An angle-dependent inverse-square term in two dimensions

(a) In polar coordinates in two dimensions, let K = −∇² + 4r² + V(θ)/r² with V = 3 − (1/2) cos 2θ + 4 cos 3θ (ħ²/2m = 1). Decide whether K is bounded below among states odd in θ, and if so enclose its lowest energy E₀ there.
(b) As in (a), with V = 2 − 4 cos 2θ + 4 cos 3θ.
(c) As in (a), with V = 2 − 9 cos 2θ + 4 cos 3θ.

Bounds are rounded outwards (lower ones down, upper ones up). Gaps and percentages come from the rounded numbers as printed.

(a) Let Λ be the lowest level among states odd in θ of the angular operator H = −d²/dθ² + V. The radial problem has Λ/r², so by Hardy's inequality K is bounded below in this sector if Λ > 0, and not if Λ < 0. Writing ψ = f(θ) sin θ turns H into −Δ + V on f, where Δf = f″ + 2f′ cot θ, with weight sin²θ, and V gains the constant 1. With c = cos θ ∈ [−1, 1] and the constant 1 included, V = 16c³ − c² − 12c + 9/2.

For real W(θ), integrating ‖f′ + Wf‖² by parts gives H = A†A + U, with A = d/dθ + W and U = V + div W − W², where div W = W′ + 2W cot θ. As A†A ≥ 0, Λ ≥ inf U, and a number lies under U if the difference can be written with no negative term. With W = (bc² + a) sin θ, U = b²c⁶ + (2ab − b²)c⁴ + (5b + 16)c³ + (a² − 2ab − 1)c² + (3a − 2b − 12)c + 9/2 − a², and inf U is largest near a = 1.19 and b = −2.63. For W = (7/6 − 5c²/2) sin θ,
  div W = 17c/2 − 25c³/2 and W² = −25c⁶/4 + 145c⁴/12 − 259c²/36 + 49/36
  U = 25c⁶/4 − 145c⁴/12 + 7c³/2 + 223c²/36 − 7c/2 + 113/36
  U − 21/8 = (c − 3/10)²[(c − 4/5)²[(25/4)(c + 11/10)² + 1/24] + (7c/24 + 223/576)] + (1 − c)(953/24000 − c/32) + 77/57600 ≥ 0
so Λ ≥ 21/8 > 2.62.

Take f = 1 + c, so that f′ = −sin θ. Averaging over the normalized measure, ⟨cⁿ⁺²⟩/⟨cⁿ⟩ = (n + 1)/(n + 4) and odd moments vanish, so ⟨c²⟩ = 1/4 and ⟨c⁴⟩ = 1/8. Then
  norm = ⟨c² + 2c + 1⟩ = 1/4 + 1 = 5/4
  kinetic = ⟨−c² + 1⟩ = −1/4 + 1 = 3/4
  potential = ⟨16c⁵ + 31c⁴ + 2c³ − 41c²/2 − 3c + 9/2⟩ = 31/8 − 41/8 + 9/2 = 13/4
and Λ ≤ (3/4 + 13/4)/(5/4) = 16/5 = 3.2.

So K is bounded below in this sector. Its Friedrichs extension has E₀ = 4(1 + √Λ), which increases with Λ: E₀ ≥ 4(1 + √(21/8)) = 4 + √42 > 10.48 and E₀ ≤ 4(1 + √(16/5)) = 4 + 16√5/5 < 11.16.

So 10.48 ≤ E₀ ≤ 11.16, a gap of 6.2% of E₀ itself. Numerically (uncertified) E₀ ≈ 10.912. On the same scale the lower bound misses it by 4.0%, and the upper by 2.3%.

(b) With c = cos θ ∈ [−1, 1] and the constant 1 included, V = 16c³ − 8c² − 12c + 7.

With W = (bc² + ac) sin θ, U = b²c⁶ + 2abc⁵ + (a² − b²)c⁴ + (−2ab + 5b + 16)c³ + (−a² + 4a − 8)c² − (2b + 12)c + 7 − a, and inf U is largest near a = 3.23 and b = −3.58. For W = (3c − 10c²/3) sin θ,
  div W = −50c³/3 + 12c² + 20c/3 − 3 and W² = −100c⁶/9 + 20c⁵ + 19c⁴/9 − 20c³ + 9c²
  U = 100c⁶/9 − 20c⁵ − 19c⁴/9 + 58c³/3 − 5c² − 16c/3 + 4
  U − 9/5 = (c − 3/5)²[(100/9)(c² − 3c/10 − 2/3)² + (c + 1)(88/135 − 8c/27) + 506/2025] + (61/625 − 4c/75) ≥ 0
so Λ ≥ 9/5 = 1.8.

Take f = 1 + 2c + 2c², so that f′ = (−4c − 2) sin θ. Averaging over the normalized measure, ⟨cⁿ⁺²⟩/⟨cⁿ⟩ = (n + 1)/(n + 4) and odd moments vanish, so ⟨c²⟩ = 1/4, ⟨c⁴⟩ = 1/8 and ⟨c⁶⟩ = 5/64. Then
  norm = ⟨4c⁴ + 8c³ + 8c² + 4c + 1⟩ = 1/2 + 2 + 1 = 7/2
  kinetic = ⟨−16c⁴ − 16c³ + 12c² + 16c + 4⟩ = −2 + 3 + 4 = 5
  potential = ⟨64c⁷ + 96c⁶ + 16c⁵ − 68c⁴ − 56c³ + 16c + 7⟩ = 15/2 − 17/2 + 7 = 6
and Λ ≤ (5 + 6)/(7/2) = 22/7 < 3.15.

So K is bounded below in this sector. Its Friedrichs extension has E₀ = 4(1 + √Λ), which increases with Λ: E₀ ≥ 4(1 + √(9/5)) = 4 + 12√5/5 > 9.36 and E₀ ≤ 4(1 + √(22/7)) = 4 + 4√154/7 < 11.10.

So 9.36 ≤ E₀ ≤ 11.10, a gap of 16% of E₀ itself. Numerically (uncertified) E₀ ≈ 11.003. On the same scale the lower bound misses it by 15%, and the upper by 0.88%.

(c) With c = cos θ ∈ [−1, 1] and the constant 1 included, V = 16c³ − 18c² − 12c + 12.

With W = (bc² + ac) sin θ, U = b²c⁶ + 2abc⁵ + (a² − b²)c⁴ + (−2ab + 5b + 16)c³ + (−a² + 4a − 18)c² − (2b + 12)c + 12 − a, and inf U is largest near a = 4.08 and b = −2.51. For W = (4c − 5c²/2) sin θ,
  div W = −25c³/2 + 16c² + 5c − 4 and W² = −25c⁶/4 + 20c⁵ − 39c⁴/4 − 20c³ + 16c²
  U = 25c⁶/4 − 20c⁵ + 39c⁴/4 + 47c³/2 − 18c² − 7c + 8
  U − 7/4 = (c − 4/5)²[(25/4)(c² − 4c/5 − 6/5)² + (3/4)(c + 1)² + 37/2404] + (5929/15025)(c − 3/154)² ≥ 0
so Λ ≥ 7/4 = 1.75.

Take f = 1 + 4c + 6c², so that f′ = (−12c − 4) sin θ. Averaging over the normalized measure, ⟨cⁿ⁺²⟩/⟨cⁿ⟩ = (n + 1)/(n + 4) and odd moments vanish, so ⟨c²⟩ = 1/4, ⟨c⁴⟩ = 1/8 and ⟨c⁶⟩ = 5/64. Then
  norm = ⟨36c⁴ + 48c³ + 28c² + 8c + 1⟩ = 9/2 + 7 + 1 = 25/2
  kinetic = ⟨−144c⁴ − 96c³ + 128c² + 96c + 16⟩ = −18 + 32 + 16 = 30
  potential = ⟨576c⁷ + 120c⁶ − 848c⁵ − 520c⁴ + 112c³ + 222c² + 84c + 12⟩ = 75/8 − 65 + 111/2 + 12 = 95/8
and Λ ≤ (30 + 95/8)/(25/2) = 67/20 = 3.35.

So K is bounded below in this sector. Its Friedrichs extension has E₀ = 4(1 + √Λ), which increases with Λ: E₀ ≥ 4(1 + √(7/4)) = 4 + 2√7 > 9.29 and E₀ ≤ 4(1 + √(67/20)) = 4 + 2√335/5 < 11.33.

So 9.29 ≤ E₀ ≤ 11.33, a gap of 18% of E₀ itself. Numerically (uncertified) E₀ ≈ 11.179. On the same scale the lower bound misses it by 17%, and the upper by 1.4%.